Is there a complete gap above band 4 of a square lattice with plane group p4gm?

An atom in the infinite continuum has H = −∇² + V with

V = 10 (sin 2x sin y − sin x sin 2y) − 6 (cos 3x cos y + cos x cos 3y).

Lengths are in units of a/2π and energies of (2πħ/a)²/2m, for a square of side a. Reciprocal vectors G = (h, j) have integer entries, and |G|² = h² + j². Bound Δ = min E₅(k) − max E₄(k), over the whole Brillouin zone of the primitive cell.

Bounds are rounded outwards (lower ones down, upper ones up), and squared distances are rounded up. Percentages and bounds on Δ come from the printed numbers, unless marked “before rounding” or “by slope”.

Term by term V ≥ −(10×2 + 6×2) = −32, and subdividing the cell proves V ≥ v = −22.2. Treated as separate oscillators (uncertified), the wells give Δ ≈ 9.2.

well at (in units of π) | per primitive cell | V | curvatures κ | quanta √(2κ) | lowest level
(0.70, 0.30) | 4 | −22.1 | 55.5, 88.7 | 10.5, 13.3 | −10.2
(0, 0) | 2 | −12.0 | 60.0, 60.0 | 11.0, 11.0 | −1.0

Symmetry and time reversal leave 1/8 of the zone, a triangle with corners Γ = (0, 0), X = (1/2, 0) and M = (1/2, 1/2), where |k|² ≤ 1/2. Plane waves up to a cutoff give upper bounds. On the rest H(k) ≥ d(G) = (|G| − |k|max)² − 22.2. If every d exceeds −2.7, subtracting Σ V|G⟩⟨G|V/(d + 2.7) over them (Schur) gives a lower matrix, whose levels below −2.7 are lower bounds at every k. Where a coarse search puts the edges, the two matrices give:

G² up to | waves | least d | E₄ at M | E₅ at Γ
2 | 9 | (√4 − 0.707)² − 22.2 ≈ −20.5 | ≤ 0.51, no lower bound | ≤ 1.01, no lower bound
5 | 21 | (√8 − 0.707)² − 22.2 ≈ −17.7 | ≤ −4.41, no lower bound | ≤ −0.67, no lower bound
13 | 45 | (√16 − 0.707)² − 22.2 ≈ −11.4 | ≤ −9.25, no lower bound | ≤ −2.00, no lower bound
29 | 97 | (√32 − 0.707)² − 22.2 ≈ 2.3 | [−11.60, −10.89] | [−3.92, −2.72]
53 | 177 | (√58 − 0.707)² − 22.2 ≈ 25.5 | [−11.156, −11.139] | [−2.8822, −2.8738]
90 | 293 | (√97 − 0.707)² − 22.2 ≈ 61.4 | [−11.14908, −11.14890] | [−2.87840, −2.87829]

With 293 waves, the symmetry points and corners show that Δ ≤ −2.87 + 11.15 = 8.28:

k | levels for V = 0 | lower bands, roughly | E₄ | E₅
Γ | 0, 1 (×4) | −11.2, −11.2, −11.1 | [−11.15, −11.14] | [−2.88, −2.87]
X | 1/4 (×2), 5/4 (×4) | −11.2, −11.2, −11.1 | [−11.15, −11.14] | [−2.80, −2.79]
M | 1/2 (×4), 5/2 (×8) | −11.2, −11.2, −11.1 | [−11.15, −11.14] | [−2.80, −2.79]

In between, use that H(k) − |k|² is affine in k. Cut the domain into six cells and freeze the four lowest states of each centre. Their top Ritz value is at least E₄ and convex in k, so the corners prove E₄ ≤ −11.11:

corners | top Ritz value there
Γ, (1/4, 0), (1/8, 1/8) | −11.13, −11.13, −11.14
(1/8, 1/8), (1/4, 0), (1/4, 1/4) | −11.14, −11.13, −11.13
(1/4, 0), X, (1/4, 1/4) | −11.13, −11.11, −11.11
(1/4, 1/4), (3/8, 1/8), (1/2, 1/4) | −11.13, −11.14, −11.13
(1/4, 1/4), (1/2, 1/4), M | −11.11, −11.13, −11.11
(3/8, 1/8), X, (1/2, 1/4) | −11.14, −11.13, −11.13

For E₅, cut the domain afresh, and in each cell add to the lower matrix a large multiple of the projector on the centre's four lowest states. That has rank four, so the least eigenvalue μ is still at most E₅. For any point c, μ − |k − c|² is concave in k, so its least value at the corners bounds the whole cell. With rounded entries this gives E₅ ≥ −2.90:

corners | μ there | c | squared distance to c | least difference
Γ, (1/8, 0), (1/8, 1/8) | −2.89, −2.88, −2.88 | (0.04, 0.04) | 0.01, 0.01, 0.02 | −2.90
(1/8, 0), (1/4, 0), (1/8, 1/8) | −2.88, −2.86, −2.88 | (0.12, 0.06) | 0.01, 0.03, 0.01 | −2.89
(1/8, 1/8), (1/4, 0), (1/4, 1/4) | −2.87, −2.87, −2.85 | (0.21, 0.08) | 0.01, 0.01, 0.04 | −2.89
(1/4, 0), X, (1/4, 1/4) | −2.87, −2.81, −2.86 | (0.25, 0.1) | 0.01, 0.08, 0.03 | −2.89
(1/4, 1/4), X, (1/2, 1/4) | −2.86, −2.81, −2.81 | (0.33, 0.17) | 0.02, 0.06, 0.04 | −2.88
(1/4, 1/4), (1/2, 1/4), M | −2.85, −2.81, −2.82 | (0.34, 0.34) | 0.02, 0.04, 0.06 | −2.88

Conversely, E₄ ≥ −11.14901 at X and E₅ ≤ −2.87829 at Γ, so Δ ≤ 8.27072. The slack is the distance to that, as a share of its size. Now bisect the worst cell repeatedly, each half keeping its parent's bound if that is better. Here the corner values and distances aren't rounded. For comparison, the last column uses only that √(E + 22.2) has slope at most 1 in k, with at least as many cells.

cells | max E₄ ≤ | min E₅ ≥ | Δ ≥ | slack | time | Δ ≥, by slope
1 + 1 | −11.00 | −3.03 | 7.97 | 3.6% | 41 ms | 2.55
6 + 6 | −11.113 | −2.885 | 8.228 | 0.52% | 0.4 s | 5.45
24 + 24 | −11.1401 | −2.8784 | 8.2617 | 0.11% | 1.7 s | 6.88
100 + 24 | −11.1467 | −2.8784 | 8.2683 | 0.029% | 3.1 s | 7.60
400 + 24 | −11.14836 | −2.87840 | 8.26996 | 0.0092% | 7.8 s | 7.96

So 8.26996 ≤ Δ ≤ 8.27072, and the gap is complete. Before rounding, the cutoff's uncertainty in the two levels behind the upper bound makes up 29% of this interval. Discarding the cells whose bounds rule them out puts the minimum within 0.045 of Γ, up to symmetry. The oscillator estimate is about 1.1 times the gap.

The same proof at other depths gives:

V scaled by | max E₄ | min E₅ | Δ
0.25 | [−0.52, −0.50] | [0.73, 0.74] | [1.23, 1.26]
0.5 | [−3.61, −3.59] | [−0.05, −0.04] | [3.54, 3.57]
0.75 | [−7.23, −7.21] | [−1.24, −1.23] | [5.97, 6.00]
1 | [−11.14901, −11.14836] | [−2.87840, −2.87829] | [8.26996, 8.27072]